Is there a bond in the 2sσ state of NH⁷⁺?

An electron in ℝ³ has H = −½Δ − 7/r_A − 1/r_B in atomic units, with A and B fixed R apart. In ξ = (r_A+r_B)/R and η = (r_B−r_A)/R, the level that becomes 2s in the united atom, 2sσ, has axial angular momentum m = 0, one node in ξ and no node in η. With its energy E(R), does W = E + 7/R have a well, or dip under its limit at infinite R?

Bounds are rounded outwards (lower ones down, upper ones up), with distances after "good to" rounded up. The percentage and the limit on t come from the printed numbers, and are rounded down.

At large R, 2sσ becomes A's n = 2 parabolic state with n₁ = 1, n₂ = 0, at −49/8. There W ≈ −49/8 + 6/R + 3/(7R²) − 6/(49R³) (uncertified), which repels at long range through the charges 1 and 6 of the fragments.

With E = −2p²/R², 2r_Ar_B(H−E) is the sum of X = −∂(ξ²−1)∂ + p²(ξ²−1) − 8Rξ on ξ > 1 and Y = −∂(1−η²)∂ + p²(1−η²) − 6Rη on |η| < 1. X's second eigenvalue α and Y's lowest β grow with p and cancel at the level, so 2sσ lies above a trial energy exactly when α + β > 0 there. On Laguerre and Legendre series, X and Y are diagonal plus a sum of squares. Dropping the squares beyond a cut gives exact floors under α and β, and zeroing the coefficients beyond it gives ceilings. At R = 10.06, cuts at N Laguerre and L Legendre terms give:
N | L | W ≥ | W ≤ | above −49/8?
3 | 4 | −9.139 | −3.365 | undecided
3 | 6 | −7.862 | −4.617 | undecided
3 | 8 | −6.530 | −5.245 | undecided
3 | 10 | −5.753 | −5.467 | yes
3 | 12 | −5.555 | −5.516 | yes
3 | 14 | −5.528 | −5.523 | yes

By the virial theorem the product RE falls as R grows, with slope −⟨−½Δ⟩. So a floor under E at R keeps W ≥ −49/8 inwards as far as (RE + 7)/(−49/8). From R = 12:
E(12) ≥ −6.21, so RW ≥ 12×(−6.21) + 7 = −67.52, good to 11.03.
E(11.03) ≥ −6.22, so RW ≥ 11.03×(−6.22) + 7 = −61.6066, good to 10.06.
E(10.06) ≥ −6.23, so RW ≥ 10.06×(−6.23) + 7 = −55.6738, good to 9.09.
E(9.09) ≥ −6.23, so RW ≥ 9.09×(−6.23) + 7 = −49.6307, good to 8.11.
E(8.11) ≥ −6.25, so RW ≥ 8.11×(−6.25) + 7 = −43.6875, good to 7.14.
E(7.14) ≥ −6.26, so RW ≥ 7.14×(−6.26) + 7 = −37.6964, good to 6.16.
E(6.16) ≥ −6.28, so RW ≥ 6.16×(−6.28) + 7 = −31.6848, good to 5.18.
E(5.18) ≥ −6.31, so RW ≥ 5.18×(−6.31) + 7 = −25.6858, good to 4.2.
E(4.2) ≥ −6.35, so RW ≥ 4.2×(−6.35) + 7 = −19.67, good to 3.22.
E(3.22) ≥ −6.4, so RW ≥ 3.22×(−6.4) + 7 = −13.608, good to 2.23.
E(2.23) ≥ −6.5, so RW ≥ 2.23×(−6.5) + 7 = −7.495, good to 1.3.
E(1.3) ≥ −6.7, so RW ≥ 1.3×(−6.7) + 7 = −1.71, good to 0.3.
E(0.3) ≥ −7.41, so RW ≥ 0.3×(−7.41) + 7 = 4.777, which isn't negative.
These 13 steps (80 ms) prove W ≥ −49/8 for all R ≤ 12. They exclude neither a well above −49/8 nor one beyond 12. The 6/R alone would allow steps of 6/(49/8) ≈ 0.98; the first is 0.97, and the shortest but the last 0.93.

At R = 10.06, E ≤ −6.2202 lies at least 0.0952 under −49/8, which is at least 13.6% of the repulsion 7/10.06. Multiplying both charges by t and dividing R by t multiplies E by t² and the repulsion by t³, so 2sσ would dip under its limit for t < 0.136.